A moment hierarchy for spins 1/2 on a triangulated polyhedron with 18 vertices

All 18 sites have spin s = 1/2. H = Σ J Sᵢ·Sⱼ over 48 bonds:
J = 1 on the path 1–2–…–18, 1–3, 1–4, 1–10, 1–11, 2–8, 2–9, 2–10, 3–5, 3–8, 4–6, 4–11, 4–15, 5–7, 5–8, 6–15, 6–16, 7–16, 7–18, 8–18, 9–12, 9–13, 9–18, 10–12, 11–14, 11–15, 12–14, 13–17, 13–18, 14–17, 15–17, 16–18
It has 262,144 states and 12 site symmetries. Enclose its ground-state energy E₀.

Bounds are rounded outwards (lower ones down, upper ones up). Gaps and percentages come from the printed bounds.

Luttinger–Tisza. As a matrix, J + diag(μ) ⪰ 0 for μ = 1.89 on {1,2,6,7,13,14}, 2.44 on {3,5,10,12,16,17} and 2.51 on {4,8,9,11,15,18}. Then H + ½Σ μSᵢ² is a sum of squares, and E₀ ≥ −½Σ μ s(s+1) = −½(6×1.89×0.75 + 6×2.44×0.75 + 6×2.51×0.75) ≥ −15.3900. With s² instead, unentangled states have ⟨H⟩ ≥ −5.1300.

Or split H into solvable pieces and their symmetry images, and add up the minima. S(A) sums the spins on the sites A:
  0.25 S(1,2,3)² ≥ 0.25×(1/2)×(3/2) = 0.1875; likewise S(1,2,10)², S(5,6,7)², S(6,7,16)², S(12,13,14)² and S(13,14,17)²
  0.25 S(1,3,4)² ≥ 0.25×(1/2)×(3/2) = 0.1875 [12 images]
  0.25 S(1,4,11)² ≥ 0.25×(1/2)×(3/2) = 0.1875; likewise S(2,8,9)², S(4,6,15)², S(7,8,18)², S(9,13,18)² and S(11,14,15)²
  0.25 S(3,4,5)² ≥ 0.25×(1/2)×(3/2) = 0.1875; likewise S(3,5,8)², S(9,10,12)², S(10,11,12)², S(15,16,17)² and S(16,17,18)²
  0.25 S(4,11,15)² ≥ 0.25×(1/2)×(3/2) = 0.1875; likewise S(8,9,18)²
Pairs in several pieces get their full J: 2×0.5 = 1 on 1–2, 1–3, 1–4, 3–4, 3–5, 4–11 (and pairs equivalent by symmetry). Subtract the squares' s(s+1) terms, 24×0.75 = 18. So E₀ ≥ 6×0.1875 + 12×0.1875 + 6×0.1875 + 6×0.1875 + 2×0.1875 − 18 = −12. Luttinger–Tisza's optimum would make 0.25 S(1,4,11)² ≈ 0.01, below its minimum.

Singlets on 1–10, 2–8, 3–5, 4–15, 6–16, 7–18, 9–12, 11–14, 13–17 give E₀ ≤ −9×0.75 = −6.75.

Matrix-product states of spin 0 keeping 10, 30, 100 and 114 multiplets (2 s) certify E₀ ≤ −9.0233, −9.1951, −9.2221 and −9.2221. From below, minimize ⟨H⟩ over moments that obey ⟨O†O⟩ ≥ 0 for O in a growing span of operators, and two commutator conditions that any ground state meets. Quadratics are Sᵢ·Sⱼ, Sᵢ×Sⱼ and the symmetric traceless tensors SᵢᵃSⱼᵇ. Gaps are relative to the best trial energy, −9.2221:
  the identity and the 18 spins, which is Luttinger–Tisza with the best μ (20 moments, <0.1 s): E₀ ≥ −15.3716, gap 67%
  + quadratics on the 48 bonds (272 moments, 0.2 s): E₀ ≥ −10.0810, gap 9.3%
  + quadratics on 114 pairs within distance 2 (815 moments, 2 s): E₀ ≥ −10.0021, gap 8.5%
  + quadratics on all 153 pairs (854 moments, 3 s): E₀ ≥ −9.9740, gap 8.2%
  + ⟨[H, Sᵢ·Sⱼ×Sₖ]⟩ = 0 (854 moments, 3 s): E₀ ≥ −9.9597, gap 8.0%
  + ⟨[O†, [H, O]]⟩ ≥ 0 (854 moments, 13 s): E₀ ≥ −9.8297, gap 6.6%
So −0.54610 ≤ E₀/18 ≤ −0.51233. Entanglement gains at least −5.13 + 9.2221 = 4.0921, and the enclosure's width, 0.6076, is 15% of that.

The quadratics gain 5.3976 in reaching −9.9740. That bound falls to −9.9951 (under 1% of the gain lost) without Sᵢ·Sⱼ, falls to −9.9951 (under 1% of the gain lost) without Sᵢ×Sⱼ and falls to −9.9887 (under 1% of the gain lost) without the tensors.

Uncertified mean ⟨Sᵢ·Sⱼ⟩ in the last relaxation (trial state in brackets), for 66 of the 153 pairs:
  distance 1: −0.158 (−0.158) on 3 pairs like 1–2, −0.236 (−0.210) on 12 pairs like 1–3, −0.213 (−0.212) on 12 pairs like 1–4, −0.170 (−0.161) on 12 pairs like 3–4, −0.272 (−0.289) on 3 pairs like 3–5, −0.186 (−0.148) on 6 pairs like 4–11
  distance 2: 0.114 (0.089) on 12 pairs like 1–5
  distance 3: −0.084 (−0.076) on 6 pairs like 1–7
The pieces' gap of 30% arises as the trial state's unrounded correlations give 0.25 S(1,2,3)² ≈ 0.27 against 0.1875, 0.25 S(1,3,4)² ≈ 0.27 against 0.1875, 0.25 S(1,4,11)² ≈ 0.28 against 0.1875, 0.25 S(3,4,5)² ≈ 0.26 against 0.1875 and 0.25 S(4,11,15)² ≈ 0.34 against 0.1875.

With ⟨H⟩ at most the trial energy, quadratics and commutators certify that in any ground state ⟨Sᵢ·Sⱼ⟩, averaged over the 6 pairs like 4–11, is in [−0.251, 0.022], which leaves its sign open. Likewise S(S+1) ≤ 2.9, so the total spin is at most 1.